Sum-rule bounds on the frontier π polarizability of chromone

Chromone, C₉H₆O₂, has the SMILES O=c1ccoc2ccccc12, whose order numbers its heavy atoms. It is held planar, with these (y, z) in Å: O1 (−2.20, 1.93), C2 (−1.02, 1.61), C3 (0.09, 2.57), C4 (1.37, 2.16), O5 (1.76, 0.87), C6 (0.80, −0.11), C7 (1.25, −1.44), C8 (0.32, −2.46), C9 (−1.06, −2.18), C10 (−1.49, −0.86), C11 (−0.57, 0.19). Hydrogens lie on the outer bisectors, with C–H = 1.09 Å. Ĥ is the Coulomb Hamiltonian of 8 of its 12 valence π electrons (68 electrons in all are frozen) in 8 orbitals: π₃² π₄² π₅² π₆² of Hartree–Fock (RHF) in 6-31G, and the lowest 4 of the 5 virtual π combinations closest to the STO-3G space. Its rounded integrals define a finite-basis problem, not the continuum one. Energies are in Eh, with totals counted from E(RHF) = −493.823 Eh. The Fock levels are π₃ −0.509, π₄ −0.388 (32% on C3), π₅ −0.361 (29% on C11), π₆ −0.336 (24% on C9), π₇ 0.140 (24% on C2), π₈ 0.194 (26% on C6), π₉ 0.227 and π₁₀ 0.346 (24% on C2). Percentages are uncertified weights of orbitals on atoms and, below, of vectors in excitations i → a of the RHF determinant (only the largest are listed).

ψ is the lowest of 1764 ¹A′ states (in Cs). An excited state n, at ω above it, has strength s = |⟨n|Y|ψ⟩|², where Y sums the electrons' coordinates. Bound α_yy = 2Σs/ω, and likewise α_zz, in atomic units, from the sums m_k = Σsωᵏ, which are expectation values in ψ, and a sharp floor under ω. Bounds are rounded outwards. Widths are taken from the printed bounds; other table entries, intermediate steps and diagnostics use unrounded values.

Y takes ψ into 1763 excited ¹A′ states, as 31% π₆ → π₇, 13% π₅ → π₉ and 12% π₄ → π₉. The lowest (47% π₆ → π₇) has ω ≥ Δ = 0.263. Both ψ and Δ come from an untimed diagonalization, and are then verified. The sums are m₀ = 8.90925, m₁ = 3.76172, m₂ = 1.67406 and m₃ = 0.800830. Putting every ω at Δ gives Unsöld's α_yy ≤ 2m₀/Δ = 17.819/0.263 ≈ 67.8. The mean is a₁ = m₁/m₀ = 0.42223, so by convexity α_yy ≥ 17.819/0.42223 ≈ 42.2. With the variance b₁² = m₂/m₀ − a₁² ≈ 0.00963, the worst case is a 2×2 matrix with elements a₁, b₁ and a* that has one level at Δ. That needs a* = 0.263 + 0.00963/(0.42223 − 0.263) ≈ 0.3235, so α_yy ≤ 17.819/(0.42223 − 0.00963/0.3235) ≈ 45.5. From m₃ the true element is a₂ ≈ 0.6738, and 17.819/(0.42223 − 0.00963/0.6738) > 43.67 is a lower bound again. In general the sums through m_2k fix k Lanczos steps, and α_yy = 2m₀/(a₁ − b₁²/(a₂ − b₂²/…)). As the derivatives of 1/ω alternate in sign, this is too low when cut off after a_k (Gauss), and too high when closed by the a* that puts a pole at Δ (Radau):
k | a_k | b_k | a* | α_yy ≥ | ≤ | width/middle
1 | 0.4222 | 0.09811 | 0.3235 | 42.2 | 45.5 | 7.5%
2 | 0.6738 | 0.2996 | 0.5192 | 43.67 | 44.22 | 1.3%
3 | 0.8850 | 0.4390 | 0.7898 | 43.95 | 44.09 | 0.32%
4 | 1.278 | 0.5144 | 0.8051 | 44.021 | 44.054 | 0.075%
5 | 1.525 | 0.6674 | 0.8818 | 44.0352 | 44.0447 | 0.022%

The 5 steps take 14 ms. At k = 2, Gauss puts the rounded strengths 7.967 at 0.388 and 0.942 at 0.708, and Radau 1.232 at 0.263, 7.460 at 0.434 and 0.218 at 0.918. The uncertified spectrum's main lines are 1.41 at 0.326 (21% π₆ → π₇), 0.827 at 0.414 (40% π₅ → π₉) and 3.28 at 0.438 (18% π₄ → π₉). Radau's pole at Δ gives 21% of its bound, but the real level only 6.9% of α_yy. The upper side has 32% of the unrounded slack. The oscillator strengths sum to 2m₁ = 7.52, against 8 active electrons.

Z takes ψ into 1763 excited ¹A′ states, as 30% π₅ → π₇, 28% π₆ → π₈ and 9.0% π₅ → π₈. The lowest (47% π₆ → π₇) has ω ≥ Δ = 0.263. Here m₀ = 7.281, so α_zz ≤ 14.56/0.263 ≈ 55.4, and then:
k | a_k | b_k | a* | α_zz ≥ | ≤ | width/middle
1 | 0.4020 | 0.1124 | 0.3539 | 36.2 | 39.8 | 9.5%
2 | 0.8772 | 0.3211 | 0.4600 | 37.56 | 38.06 | 1.3%
3 | 0.9910 | 0.5040 | 0.7414 | 37.75 | 37.88 | 0.34%
4 | 1.356 | 0.5407 | 0.7388 | 37.807 | 37.839 | 0.085%

By each table's last row, the difference α_yy − α_zz lies in [6.1962, 6.2377], and its sign is settled at k = 1. At a frequency ν < 0.263, 2/ω becomes 1/(ω − ν) + 1/(ω + ν). At k = 5, the ν² coefficient of α_yy lies in [300.8, 302.8], and α_yy(ν) in:
ν | k = 1 | k = 2 | k = 5
0.079 | [43.7, 48.0] | [45.48, 46.33] | [46.010, 46.037]
0.16 | [49.2, 59.7] | [52.2, 55.2] | [53.74, 53.98]
0.24 | [62.3, 147.1] | [69.3, 106.1] | [78.3, 88.7]